Whole electrons as constraints: H₂NSH as the N–S bond stretches, (6e, 6o)

The model geometry is Cs, with these bond lengths in Å: N–S 1.70; N–H1, N–H2 1.01; S–H3 1.35. Angles: H1–N–S 113°, H3–S–N 98°. Dihedral: H1–N–S–H3 116°. From there N–S is set to r = 1.7, 3.4, 4.2 and 5.4 Å, the pieces moving rigidly. At each point H is the Coulomb Hamiltonian of 6 electrons in the 6 active orbitals of a ¹A′ CASSCF/cc-pVDZ solution, with 10 inner orbitals (8 a′, 2 a″) kept full. This finite model is defined by its integrals in double precision, and its lower bounds say nothing about the continuum.

The active orbitals are rotated to diagonalize their Löwdin population on one side of the bond, A (N, H1 and H2), assigned to A if that exceeds ½, and made natural within each side. At 5.4 Å, A has orbitals 1, 2, 3, 4 and 5 of these (Cs labels):
1 (a′): σ(N–H); N 2p 51%, H1/H2 1s 34%
2 (a″): σ(N–H); N 2p 59%, H1/H2 1s 40%
3 (a′): N 2p
4 (a′): σ*(N–H); H1/H2 1s 56%, N 2s 20%
5 (a″): σ*(N–H); H1/H2 1s 58%, N 2p 37%
6 (a′): S 3p

E(r) is H's lowest singlet eigenvalue, in millihartree (mEh) from −453.777 hartree, and the stretching energy is E(5.4 Å) − E(1.7 Å). Do the density-matrix lower bounds share out fractions of an electron, and what does it buy to forbid that?

Energy bounds are rounded outwards (lower ones down, upper ones up). The gaps and percentages that follow come from the printed numbers.

⟨H⟩ is linear in the one- and two-electron density matrices (the moments), so its minimum under conditions that every state obeys is a lower bound, here certified in interval arithmetic. The minimizing moments are called the optimum. With annihilators a, occupations n = a†a and their total N, ⟨B†B⟩ ≥ 0 for any linear combination B of monomials aa (D), a†a† (Q) or a†a (G). For aaa (T1) or a†aa (T2), the three-electron terms cancel in ⟨B†B + BB†⟩ ≥ 0. The moments are spin-invariant, and obey the sum rules ⟨X(N − 6)⟩ = ⟨XS_z⟩ = 0 for X = 1 or a†a.

A count K, meaning a sum of occupations with integer coefficients, has integer eigenvalues, so ⟨(K − j)(K − j − 1)⟩ ≥ 0 for every whole j. This cut is linear in the moments. It says that if ⟨K⟩ has the fractional part f, then K's variance is at least f(1 − f), where G only asks for 0.

Full CI gives a numerically exact trial state Ψ, and a stretching energy of 86.371 mEh. Each lower bound below is followed by its gap to the trial energy, as a share of that. N_A counts the active electrons on A, and is listed by its mean and variance (rounded and uncertified).
r | E ≤ | N_A in Ψ | E ≥ by DQG | its N_A | E ≥ by DQG+T1+T2 | its N_A
1.7 Å | −0.021 | 4.980, 0.408 | −3.88 (4.5%) | 4.980, 0.401 | −0.198 (0.20%) | 4.980, 0.408
3.4 Å | 83.741 | 4.997, 0.008 | 78.03 (6.6%) | 4.997, 0.008 | 83.662 (0.091%) | 4.997, 0.008
4.2 Å | 85.672 | 5.000, 0.001 | 80.04 (6.5%) | 5.000, 0.001 | 85.606 (0.076%) | 5.000, 0.001
5.4 Å | 86.350 | 5.000, 0.000 | 80.74 (6.5%) | 5.000, 0.000 | 86.289 (0.071%) | 5.000, 0.000
At 5.4 Å neither optimum clearly breaks the cut for N_A, but other counts can still be too sharp.

At 5.4 Å, Ψ has the leading weights |221001⟩ 0.977, |111111⟩ 0.0085, |021201⟩ 0.0049, |201021⟩ 0.0049 (digits are occupations), and the mean occupations 1.98, 1.98, 1.00, 0.02, 0.02, 1.00. The DQG optimum has 1.97, 1.98, 1.00, 0.03, 0.02, 1.00. A search over coefficients 0 and ±1 now adds, at first one at a time, cuts that are violated by over 0.001 (n with no arrow counts both spins). Each line describes the optimum under the cuts above it, only the first few are shown, and a sum marked ≈ was taken before rounding. From DQG, each line's cut is the best of up to six tried.

From DQG, where E ≥ 80.74:
K = n₁ + n₂↑ + n₄ + n₆ − n₃ has the mean 2.9877 and the variance 0.0072, below 0.9877×0.0123 = 0.0121 (in Ψ, 2.9907 and 0.0129). Imposing ⟨(K − 2)(K − 3)⟩ ≥ 0 gives E ≥ 80.79, with 0.9% of the gap closed.
K = n₁↑ + n₂↑ + n₃↓ + n₆↓ − n₂↓ − n₃↑ − n₆↑ has the mean 0.9870 and the variance 0.0106, below 0.9870×0.0130 = 0.0128 (in Ψ, 0.9892 and 0.0269). Imposing ⟨K(K − 1)⟩ ≥ 0 gives E ≥ 80.84, with 1.8% of the gap closed so far.
K = n₁ + n₃ + n₄↓ + n₆ − n₂ − n₅ has the mean 1.9874 and the variance 0.0104, below 0.9874×0.0126 = 0.0124 (in Ψ, 1.9919 and 0.0298). Imposing ⟨(K − 1)(K − 2)⟩ ≥ 0 gains next to nothing.

At 3.4 Å, the orbitals are 1 [σ(N–H), a″], 2 [σ(N–H), a′], 3 [N 2p, a′], 4 [σ*(N–H), a′], 5 [σ*(N–H), a″] and 6 [S 3p, a′], with the first 5 on A. Ψ has the leading weights |221001⟩ 0.969, |111111⟩ 0.0084, |201201⟩ 0.0049, |021021⟩ 0.0048, and the mean occupations 1.98, 1.98, 1.00, 0.02, 0.02, 1.00. The DQG optimum has 1.98, 1.97, 1.00, 0.03, 0.02, 1.00.

From DQG, where E ≥ 78.03:
K = n₂↑ + n₃↑ + n₆↑ − n₃↓ − n₆↓ has the mean 0.9866 and the variance 0.0116, below 0.9866×0.0134 = 0.0132 (in Ψ, 0.9888 and 0.0165). Imposing ⟨K(K − 1)⟩ ≥ 0 gives E ≥ 78.10, with 1.2% of the gap closed.
K = n₁↑ + n₂ + n₄ has the mean 2.9870 and the variance 0.0110, below 0.9870×0.0130 = 0.0128 (in Ψ, 2.9899 and 0.0136). Imposing ⟨(K − 2)(K − 3)⟩ ≥ 0 gives E ≥ 78.12, with 1.6% of the gap closed so far.

The lower bounds after up to 14 such cuts each (at most 12 a round), with the share of each gap that the cut for N_A alone closes, and that all of them close (– if the search found none violated by over 0.001 at the start, or there was no gap):
r | DQG and cuts | N_A alone | all cuts | DQG+T1+T2 and cuts | N_A alone | all cuts
1.7 Å | −3.82 (4.4%) | – | 1.6% | −0.198 (0.20%) | – | –
3.4 Å | 78.12 (6.5%) | – | 1.6% | 83.662 (0.091%) | – | –
4.2 Å | 80.17 (6.4%) | – | 2.3% | 85.606 (0.076%) | – | –
5.4 Å | 80.87 (6.3%) | – | 2.3% | 86.289 (0.071%) | – | –

At 5.4 Å, DQG with cuts (4.4 s, the whole search included) is still looser than DQG+T1+T2 without (0.7 s). In this orbital space the stretching energy is at least 80.74 − (−0.021) = 80.761 mEh by DQG, and at least 86.289 − (−0.021) = 86.31 by DQG+T1+T2.